Relaxation rate of a birth–death process with mate-limited reproduction

A count n = 0, 1, 2, … rises by one at rate b(n) = (n + 1) + 0.5n²/(n + 3) (stimulated and spontaneous emission + mate-limited reproduction) and falls by one at rate d(n) = 3n (decay). Bound the generator's gap Δ, with no cut-off on n.

Bounds are rounded outwards (lower ones down, upper ones up), and the constant B in Hardy's inequality is rounded up. Percentages come from the printed bounds.

For any observable f, the differences f(n+1) − f(n) decay under a tridiagonal matrix whose row n is −d(n), a(n) = b(n) + d(n+1), −b(n+1). Constants drop out, so its lowest level is Δ. A positive trial vector with successive ratios v(n) gives Chen's Barta-type bound Δ ≥ inf κ(n), κ = a(n) − d(n)/v(n−1) − b(n+1)v(n).
With v = 1, κ = (3n² + 21n + 45)/[2(n + 3)(n + 4)], and runs 1.875, 1.725, 1.65, 45/28, 1.58, 1.5625, …. Its infimum is the limit n → ∞, so Δ ≥ 3/2.
With v = 21/20, κ = (19n³ + 539n² + 3007n + 5943)/[280(n + 3)(n + 4)], and runs 1.769, 1.698, 1.698, 121/70, 1.774, 1.827, …. Its least value is at n = 1, so Δ ≥ 1.69.

From π(n+1)/π(n) = b(n)/d(n+1), the equilibrium π runs 0.655, 0.218, 0.077, 0.029, 0.012, 0.0047, …, with median 0. Hardy's inequality gives Δ ≥ 1/(4B), where B is the largest product of a tail's probability and the resistance Σ1/(πb) between it and the median. From the unrounded π, the largest is 0.3448 × 1.526 for n ≥ 1. So Δ ≥ 1/(4 × 0.527) ≥ 0.474.

To force κ ≥ x, take p(n) = b(n+1)v(n) from the pivots p(n) = a(n) − x − b(n)d(n)/p(n−1):
n | b | d | a | p at x = 1.74, rounded down | at 1.75, up
0 | 1 | 0 | 4 | 2.26 | 2.25
1 | 2.125 | 3 | 8.125 | 3.564 | 3.542
2 | 3.4 | 6 | 12.4 | 4.936 | 4.891
3 | 4.75 | 9 | 16.75 | 6.349 | 6.26
4 | 43/7 | 12 | 148/7 | 7.792 | 7.618
5 | 7.5625 | 15 | 25.5625 | 9.264 | 8.922
6 | 9 | 18 | 30 | 10.77 | 10.1
7 | 10.45 | 21 | 34.45 | 12.33 | 10.98
8 | 131/11 | 24 | 428/11 | 13.98 | 11.13
9 | 13.375 | 27 | 43.375 | 15.8 | 9.179
10 | 193/13 | 30 | 622/13 | 17.91 | −2.425
11 | 457/28 | 33 | 1465/28 | 20.5 | –
12 | 17.8 | 36 | 56.8 | 23.8 | –
13 | 19.28125 | 39 | 61.28125 | – | –
As p(12) ≥ (6/5)b(13), continue with v = 6/5. Then κ(13 + j) − 1.74 ≥ (10j³ + 438j² + 6239j + 28881)/[50(j + 16)(j + 17)] ≥ 0, so Δ ≥ 1.74. The pivot −2.425 shows that a finite block has a level at or below 1.75, so Δ ≤ 1.75.

The same two tests, with x optimized:
pivots kept | tail v | Δ ≥ | Δ ≤ | width over the best upper bound | seconds
3 | 21/20 | 1.728 | 2.32 | 34% | 0.06
6 | 21/20 | 1.7344 | 1.86 | 7.2% | 0.06
9 | 51/50 | 1.74162 | 1.765 | 1.3% | 0.06
12 | 51/50 | 1.74174 | 1.7460 | 0.24% | 0.06
15 | 51/50 | 1.74179 | 1.74251 | 0.041% | 0.06
18 | 51/50 | 1.74181 | 1.74193 | 0.0069% | 0.06
21 | 51/50 | 1.74181 | 1.74183 | 0.0011% | 0.06

So 1.74181 ≤ Δ ≤ 1.74183, a width of 0.0011% of the upper bound. Hardy reaches 27% of that bound, and v = 21/20 reaches 97%. The test function n has ⟨b⟩/Var n ≈ 1.66/0.953, about 1.00 times that bound (uncertified).